7 repelling beads joined by 10 springs

Classical beads a to g move in three dimensions. Each of the springs ab, ac, ag, bc, cd, ce, cf, cg, de, ef has the energy r²/2, and each of the 21 pairs of beads adds 1/r³, r being their distance. Springs can cross. Enclose the lowest energy E₀.

Bounds are rounded outwards (lower ones down, upper ones up), the best c down, and energies in other dimensions up. Unless stated otherwise, gaps come from the printed bounds.

For any w > 0, 1/r³ ≥ m(w) − wr²/2 with m = (5/2)(w/3)^(3/5), and equality at w = 3/r⁵. Giving each pair a weight w leaves Σ m(w) plus a quadratic form in the positions, with the matrix Ω = L − L(w), where L is the springs' graph Laplacian and L(w) that of the weights. So Ω ⪰ 0 proves E₀ ≥ Σ m(w).

Equal weights. The degrees are 3, 2, 6, 2, 3, 2, 2, and det(λ − L) = λ(λ − 1)(λ − 2)²(λ − 4)²(λ − 7). Its lowest nonzero root, 1, must cover the eigenvalue 7w of L(w), so w = 0.1428 (rounded down) and E₀ ≥ 8.44.

Paths. There are 10, 11 pairs at graph distances D = 1, 2. Try w = c/D⁵. By Cauchy–Schwarz a pair's r² is at most D times the sum of r² along a shortest path, so it loads each spring there by c/D⁴, shared equally among such paths. The loads, divided by c, are
bc cd cf cg: 1 + (7/2)/16 = 1.2188
ac ce: 1 + 3/16 = 1.1875
ab ag de ef: 1 + (1/2)/16 = 1.0313
Loads up to 1 keep Ω ⪰ 0, so c ≈ 0.8205. The unrounded c gives m ≈ 1.1485, 0.1436 and E₀ ≥ 13.06. Testing Ω directly allows c = 0.8421, for 13.26.

Free weights. E is convex in the Gram matrix of the beads, so its minimum in 6 dimensions is easy to find, and its unrounded distances give the best w, here rounded down.
pairs | D | r | w | m | r in 3D
ab ag de ef | 1 | 1.236 | 1.03 | 1.3163 | 1.23
ac ce | 1 | 1.308 | 0.784 | 1.1175 | 1.31
bc cd cf cg | 1 | 1.345 | 0.682 | 1.0279 | 1.35
ad af be eg | 2 | 2.359 | 0.0411 | 0.1905 | 2.35
ae | 2 | 2.584 | 0.026 | 0.1448 | 2.62
bd bf dg fg | 2 | 2.197 | 0.0586 | 0.2357 | 2.19
bg df | 2 | 2.186 | 0.0601 | 0.2393 | 2.22
Ω has the diagonal 0.048, 0.07, 1.704, 0.07, 0.048, 0.07, 0.07, and exact elimination finds only the positive pivots 0.05, 0.05, 0.07, 0.01, 0.01, 0.001. So E₀ ≥ 13.940. Weights of 14 digits (<0.01 s) give 13.97131, and with the best of 150 descents in 3D,
13.97131 ≤ E₀ ≤ 13.97178.

Relative to the upper bound, the gap is 40% with equal weights, 6.5% with paths, 5.1% with the best c and 0.0034% with free weights. The relaxed optimum spans 4 dimensions (numerically), with Σx² = 5.78, 2.39, 2.39, 0.0972 along its principal axes. The trial has Σx² = 5.76, 2.45, 2.45. Of the gap, from unrounded values, 1.0% is the quadratic form Ω, and the tangents lose 99.0%, led by the rows of bg (57.6%), ae (16.5%) and bd (10.0%). The best energies found in 1D (22.2550) and in 2D (14.1824) obey the same bound.